The best order of 9 unequal screened charges in a linear harmonic trap

9 classical particles move on the x axis: 2 of kind A (charge q = 2, trap energy x²), 5 of kind B (charge q = 3, trap energy 1.5x²) and 2 of kind C (charge q = 6, trap energy 3x²). A pair at distance r adds qq′ exp(−r)/r. Find the order in the ground state, and enclose its energy E₀.

Bounds, including the cost of other orders, are rounded outwards (lower ones down, upper ones up), and the closest rival's energy down and its slack up. Percentages come from the printed bounds.

Clusters first. Write each trap energy as kx²/2. The k total 31, so Lagrange's identity bounds the trap energy below by Σ_pairs kk′r²/62, and each pair can be minimized alone.
pair | number | energy | best r | minimum
AA | 1 | (2/31)r² + 4 exp(−r)/r | 2.216 | 0.5136
AB | 10 | (3/31)r² + 6 exp(−r)/r | 2.216 | 0.7705
AC | 4 | (6/31)r² + 12 exp(−r)/r | 2.216 | 1.5409
BB | 10 | (9/62)r² + 9 exp(−r)/r | 2.216 | 1.1557
BC | 10 | (9/31)r² + 18 exp(−r)/r | 2.216 | 2.3114
CC | 1 | (18/31)r² + 36 exp(−r)/r | 2.216 | 4.6228
So E₀ ≥ 53.67. The sum of a triple's three such pair energies has the minimum (certified as below) ABA 2.592 (×5), ACA 4.222 (×2), ABB 3.453 (×20), ACB 5.525 (×20), ACC 9.337 (×2), BBB 4.532 (×10), BCB 7.079 (×20), BCC 11.599 (×5). Each pair lies in 7 triples, and dividing the total by 7 gives E₀ ≥ 66.36. The 126 clusters of 4, divided by 21, give 78.39. The 126 clusters of 5, divided by 35, give 88.61.

In a fixed order each pair energy is convex in x′ − x, so it lies above its tangent at trial positions, a constant force qq′ e⁻ʳ(1 + r)/r². The particles then decouple. With G the net force on one from the others, minimizing kx²/2 − Gx gives E ≥ E_trial − Σ (kx − G)²/(2k) for that whole order. Take ABBBCCBBA at −3.603, −2.703, −1.885, −1.139, −0.234, 0.871, 1.825, 2.656, 3.562. For each later particle, a row gives the distance, the pair energy and the force on that particle.
A₁ | 0.9, 2.71046, 5.7221 | 1.718, 0.62663, 0.9914 | 2.464, 0.20721, 0.2913 | 3.369, 0.12261, 0.159 | 4.474, 0.03058, 0.0374 | 5.428, 0.00485, 0.0057 | 6.259, 0.00183, 0.0021 | 7.165, 0.00043, 0.0005
B₂ | 0.818, 4.85553, 10.7914 | 1.564, 1.2044, 1.9745 | 2.469, 0.61727, 0.8673 | 3.574, 0.14124, 0.1808 | 4.528, 0.02147, 0.0262 | 5.359, 0.0079, 0.0094 | 6.265, 0.00182, 0.0021
B₃ | 0.746, 5.72163, 13.3914 | 1.651, 2.09173, 3.3587 | 2.756, 0.41503, 0.5656 | 3.71, 0.05938, 0.0754 | 4.541, 0.02113, 0.0258 | 5.447, 0.00475, 0.0056
B₄ | 0.905, 8.04614, 16.9369 | 2.01, 1.1999, 1.7969 | 2.964, 0.15672, 0.2096 | 3.795, 0.05332, 0.0674 | 4.701, 0.0116, 0.0141
C₅ | 1.105, 10.79058, 20.5558 | 2.059, 1.11533, 1.657 | 2.89, 0.34615, 0.4659 | 3.796, 0.071, 0.0897
C₆ | 0.954, 7.26787, 14.8862 | 1.785, 1.69207, 2.64 | 2.691, 0.3024, 0.4148
B₇ | 0.831, 4.71784, 10.3951 | 1.737, 0.60811, 0.9582
B₈ | 0.906, 2.67641, 5.6305
particle | G | kx | slack
A₁ | −7.2095 | −7.206 | 3.1×10⁻⁶
B₂ | −8.1296 | −8.109 | 7.1×10⁻⁵
B₃ | −5.6397 | −5.655 | 3.9×10⁻⁵
B₄ | −3.3677 | −3.417 | 0.00041
C₅ | −1.4465 | −1.404 | 0.00015
C₆ | 5.1955 | 5.226 | 7.8×10⁻⁵
B₇ | 5.5068 | 5.475 | 0.00017
B₈ | 7.9752 | 7.968 | 8.6×10⁻⁶
A₉ | 7.1155 | 7.124 | 1.8×10⁻⁵
The rows' pair energies sum to 3.7046 + 6.84963 + 8.31365 + 9.46768 + 12.32306 + 9.26234 + 5.32595 + 2.67641, and the trap adds 61.92222. The minimum for ABBBCCBBA is therefore in [119.8445, 119.8456].

trial for ABBBCCBBA | lower | upper | gap/E₀
equal spacing 0.9 from −3.7, matched to the equilibrium | 67 | 123 | 47%
equilibrium rounded to 0.1 | 112.9 | 120.1 | 6.0%
equilibrium rounded to 0.01 | 119.72 | 119.85 | 0.11%
equilibrium rounded to 0.001 | 119.84459 | 119.84554 | 0.00079%
Measured from the final upper bound, the cluster bounds leave 55%, 45%, 35% and 26%.

The closest rival, ABBCBCBBA, taken at −3.58, −2.67, −1.84, −0.89, 0, 0.89, 1.84, 2.67, 3.58, has the unbalanced forces 0.115, −0.051, −0.041, −0.314, 0, 0.314, 0.041, 0.051, −0.115, so it can't go below its energy less its slack, 120.047 − 0.025 = 120.022. Certifying all 384 orders (up to reflection) at their equilibria, in interval arithmetic, took 0.6 s. The table has the lowest 14 and the highest two.
rank | order | spacings | E, at least
1 | ABBBCCBBA | 0.90, 0.82, 0.75, 0.90, 1.11, 0.95, 0.83, 0.91 | 119.84550
2 | ABBCBCBBA | 0.90, 0.83, 0.95, 0.89, 0.89, 0.95, 0.83, 0.90 | 120.045
3 | AABBCCBBB | 0.79, 0.75, 0.76, 0.92, 1.10, 0.93, 0.80, 0.94 | 120.264
4 | ABBBCCBAB | 0.90, 0.82, 0.75, 0.90, 1.10, 0.95, 0.73, 0.83 | 120.496
5 | ABBCCBBAB | 0.91, 0.83, 0.95, 1.10, 0.90, 0.74, 0.71, 0.82 | 120.512
6 | AABCCBBBB | 0.79, 0.76, 0.98, 1.11, 0.89, 0.73, 0.79, 0.93 | 120.564
7 | ABBBCBCBA | 0.90, 0.82, 0.74, 0.90, 0.89, 0.92, 1.05, 0.92 | 120.587
8 | AABCBCBBB | 0.79, 0.76, 0.97, 0.90, 0.89, 0.93, 0.80, 0.94 | 120.613
9 | ABABCCBBB | 0.90, 0.72, 0.67, 0.91, 1.10, 0.93, 0.80, 0.94 | 120.653
10 | ABBCBCBAB | 0.90, 0.83, 0.95, 0.89, 0.89, 0.95, 0.72, 0.82 | 120.699
11 | ABBBCCABB | 0.90, 0.82, 0.75, 0.90, 1.10, 0.85, 0.70, 0.93 | 120.755
12 | ABBACCBBB | 0.90, 0.82, 0.66, 0.81, 1.10, 0.93, 0.80, 0.94 | 120.795
13 | AABBCBCBB | 0.78, 0.75, 0.76, 0.91, 0.89, 0.91, 1.01, 0.95 | 120.825
14 | ABBCCBABB | 0.91, 0.83, 0.95, 1.10, 0.90, 0.65, 0.69, 0.93 | 120.85
383 | CBBABABBC | 1.01, 0.72, 0.59, 0.58, 0.58, 0.59, 0.72, 1.01 | 131.86
384 | CBBAABBBC | 1.01, 0.71, 0.59, 0.50, 0.58, 0.68, 0.72, 1.01 | 131.94
The first equilibrium's energy is at most 119.84551. So 119.84550 ≤ E₀ ≤ 119.84551, and the ground state is ABBBCCBBA. Any inequivalent order costs at least 0.19 more, about 0.16% of E₀.